The order of the levels of a sum of two powers

In the continuum in three dimensions, H = −∇² + V(r) (ħ = 1, mass ½), with V(r) = r² + 0.2√r. A level's label starts with its number of radial nodes plus one. In what order do the lowest levels come, and how short a proof does each step have?

Bounds are rounded outwards (lower ones down, upper ones up), and each staircase's heights away from the curve that it bounds, sometimes with an extra margin. Gaps between levels come from the printed numbers.

At a fixed energy ε, the reduced radial function obeys w″ = Qw, with Q = ℓ(ℓ + 1)/r² + (V − ε). By Sturm's theorem its zeros count the sector's levels below ε, and raising Q can only remove zeros. So a staircase above Q can prove that one level is below ε, and a staircase below Q that the next is above. The table lists consecutive levels from a validated integration, with the running number of states, not counting spin. It then gives the uncertified kinetic energy, the gap to the next level, between the middles of their intervals and relative to the lower one's kinetic energy, a separating ε, and the fewest steps found for the two staircases, with at most 60 each and round radii.

level | E between | states | ⟨T⟩ | gap | ε | steps
1s | 3.206 and 3.207 | 1 | 1.53 | 133% | 4.2 | 5 + 2
1p | 5.241 and 5.242 | 4 | 2.53 | 79% | 6.2 | 8 + 5
2s | 7.2503 and 7.2504 | 5 | 3.53 | 0.44% | – | none found
1d | 7.2658 and 7.2659 | 10 | 3.53 | 57% | 7.9 | 11 + 5
2p | 9.2719 and 9.2720 | 13 | 4.53 | 0.28% | – | none found
1f | 9.2848 and 9.2849 | 20 | 4.54 | 44% | 10.3 | 8 + 7
3s | 11.2790 and 11.2791 | 21 | 5.53 | 0.19% | – | none found
2d | 11.2896 and 11.2897 | 26 | 5.54 | 0.20% | – | none found
1g | 11.3007 and 11.3008 | 35 | 5.54 | – | – | –

Three of these pairs of staircases are written out below. On a step of height ±k², let a be k times its length. Then y = w′/w becomes k(y + k tanh a)/(k + y tanh a) for +k², and k(y − k tan a)/(k + y tan a) for −k². w starts at zero, and the last step adds a zero if it's entered with y < −k. A wall is an infinitely high step, which starts w at zero or ends the count. Each row gives the radius where a step ends, its height (proved in interval arithmetic), a, the new y and the zeros so far. The proof itself uses unrounded a and y.

For 1p < 6.2, Q = 2/r² − 6.2 + 0.2√r + r², and a staircase above Q must give at least one zero:
r | height | a | y | zeros
0.31 | wall | – | ∞ | 0
0.58 | 14.82 | 1.039 | 4.950 | 0
0.84 | 0.24 | 0.1274 | 2.198 | 0
1.65 | −2.47 | 1.273 | −0.5259 | 0
2 | −1.41 | 0.4156 | −1.305 | 0
2.4 | 0.22 | 0.1876 | −2.516 | 0
3.3 | 5.24 | 2.060 | 4.686 | 1
∞ | wall | – | – | 1

For 2s > 6.2, Q = −6.2 + 0.2√r + r², and a staircase below Q must give at most one zero:
r | height | a | y | zeros
1.6 | −6.21 | 3.987 | 2.209 | 1
2.05 | −3.39 | 0.8285 | 0.08726 | 1
2.5 | −1.72 | 0.5902 | −0.7574 | 1
3.1 | 0.36 | 0.3600 | −0.9753 | 1
∞ | 3.76 | – | k ≈ 1.939 | 1

For 1d < 7.9, Q = 6/r² − 7.9 + 0.2√r + r², and a staircase above Q must give at least one zero:
r | height | a | y | zeros
0.51 | wall | – | ∞ | 0
0.81 | 15.58 | 1.184 | 4.763 | 0
1.05 | 2.09 | 0.3470 | 2.499 | 0
1.3 | −1.15 | 0.2681 | 1.344 | 0
1.85 | −2.43 | 0.8574 | −0.2291 | 0
2.05 | −1.98 | 0.2814 | −0.6673 | 0
2.3 | −1.17 | 0.2704 | −1.167 | 0
2.55 | −0.15 | 0.09682 | −1.702 | 0
2.9 | 1.57 | 0.4385 | −2.696 | 0
3.6 | 5.91 | 1.702 | 11.18 | 1
∞ | wall | – | – | 1

For 2p > 7.9, Q = 2/r² − 7.9 + 0.2√r + r², and a staircase below Q must give at most one zero:
r | height | a | y | zeros
0.52 | −0.09 | 0.1560 | 1.907 | 0
2.1 | −4.86 | 3.483 | 0.8594 | 1
2.5 | −2.75 | 0.6633 | −0.3107 | 1
2.95 | −1.02 | 0.4545 | −0.9464 | 1
∞ | 1.37 | – | k ≈ 1.170 | 1

For 1f < 10.3, Q = 12/r² − 10.3 + 0.2√r + r², and a staircase above Q must give at least one zero:
r | height | a | y | zeros
0.82 | wall | – | ∞ | 0
1.2 | 8.41 | 1.102 | 3.619 | 0
1.5 | −0.3 | 0.1643 | 1.684 | 0
2.3 | −2.43 | 1.247 | −0.7021 | 0
2.6 | −1.44 | 0.3600 | −1.480 | 0
3 | 0.38 | 0.2466 | −3.169 | 0
4 | 6.86 | 2.619 | 2.929 | 1
∞ | wall | – | – | 1

For 3s > 10.3, Q = −10.3 + 0.2√r + r², and a staircase below Q must give at most two zeros:
r | height | a | y | zeros
1.3 | −10.4 | 4.192 | 1.847 | 1
2.25 | −8.4 | 2.753 | 4.100 | 2
2.55 | −5 | 0.6708 | 0.9473 | 2
2.85 | −3.5 | 0.5612 | −0.1736 | 2
3.1 | −1.9 | 0.3446 | −0.7000 | 2
3.5 | −0.4 | 0.2530 | −1.210 | 2
∞ | 2.3 | – | k ≈ 1.517 | 2